CH₃ torsion in 3,4-difluorotoluene: the A–E splitting

The CH₃ group of 3,4-difluorotoluene (SMILES Cc1ccc(F)c(F)c1) turns about its C–C bond. In cm⁻¹, on 2π-periodic functions,

H = −5.39 d²/dφ² + V, V = 34(1 − cos 3φ)/2 − 14(1 − cos 6φ)/2.

V was fitted to MP2/def2-TZVP energies along a relaxed scan, and F = 5.39 comes from the reduced moment of inertia; the rounded numbers define H.

H mixes the waves exp(imφ) only within a class of m modulo 3. Let E_A and E_E be the lowest levels for m ≡ 0 and m ≡ 1, and bound δ = E_E − E_A. All claims are about this model, not about experiment.

Bounds, including derived ones and any figure marked "at least", are rounded outwards (lower ones down, upper ones up). Widths and ratios come from the printed numbers.

With c = cos 3φ, V = 3 − 17c + 14c² ≥ −2.2. The positive function exp(bc) has local energy Hψ/ψ = V + 48.51(bc − b²(1 − c²)). At b = 0.16 that is 1.758144 − 9.2384c + 15.24186c², least at c = 0.303, so by Barta's inequality both levels are at least 0.35.

In plane waves the diagonal is 5.39m² + 10, and m is coupled to m ± 3 by −8.5 and to m ± 6 by 3.5. For E_E keep the 3 waves m = −2, 1, 4, whose diagonal entries are 31.56, 15.39, 96.24. The lowest eigenvector of this block is about (0.374, 0.924, 0.077), and gives E_E ≤ 11.2467.

Since V ≥ −2.2 and E_E ≤ 11.3, on the omitted waves H − E_E is at least the diagonal matrix 5.39m² − 13.5, which is 121.25 at m = −5, 250.61 at m = 7, 331.46 at m = −8 and 525.5 at m = 10, and larger beyond. Eliminating them (a Schur complement) therefore takes at most Σₘ H_am H_mb/(5.39m² − 13.5) from the block, as a matrix in a and b. The corners lose 8.5²/121.25 + 3.5²/331.46 = 0.63283 at m = −2 and 8.5²/250.61 + 3.5²/525.5 = 0.31161 at m = 4; the off-diagonal entries beside them lose −0.245 and −0.119, and the diagonal loses 0.150 at m = 1. With 11.2147 subtracted from its diagonal, the lowered block has the positive pivots 19.71, 0.5687, 0.00053. So E_E ≥ 11.2147.

Keeping more waves of least |m| in each class gives:

waves | E_A | E_E | δ | width/final δ | time
1 | [5.8, 10.0] | [−5, 16] | [−15, 11] | 6.7 | 2 ms
3 | [7.3053, 7.3561] | [11.2147, 11.2467] | [3.858, 3.942] | 0.021 | 6 ms
5 | [7.3079, 7.3098] | [11.2158, 11.2213] | [3.9060, 3.9134] | 0.0019 | 20 ms
7 | [7.307984, 7.307987] | [11.216007, 11.216011] | [3.908020, 3.908027] | 1.8×10⁻⁶ | 30 ms

Barta's bound misses E_A by 7.0, or 1.8 times δ, and the Schur bound overtakes it with 1 wave. The two levels' brackets separate with 3 waves. For 3,4-difluorotoluene the splitting is 117.15 to 117.16 GHz, 0.725 of the free rotor's value 5.39 cm⁻¹.

Changing one thing at a time:

change | waves | E_A | δ | lower end/3.908020
CD₃ (F = 2.75) | 7 | [5.5404, 5.5405] | [1.178, 1.179] | 0.301
CT₃ (F = 1.87) | 9 | [4.3947, 4.3948] | [0.4867, 0.4868] | 0.125
cos 6φ term dropped | 5 | [14.165, 14.166] | [3.77625, 3.77641] | 0.966
coefficient 34 lowered to 29 | 7 | [5.4871, 5.4872] | [4.218, 4.219] | 1.08
coefficient 34 raised to 39 | 7 | [9.0377, 9.0378] | [3.600, 3.601] | 0.921

Second-order perturbation theory in the coupling 8.5 gives 5.39 − (8.5²/5.39)(1/3 + 1/15 − 2/9) = 3.007 without the term in cos 6φ, which is too low by at least 0.76.

Gaps and ratios use the printed bounds unless stated. Intermediate decimals and uncertified values are each rounded from full precision. The final splitting is the row with 7 waves.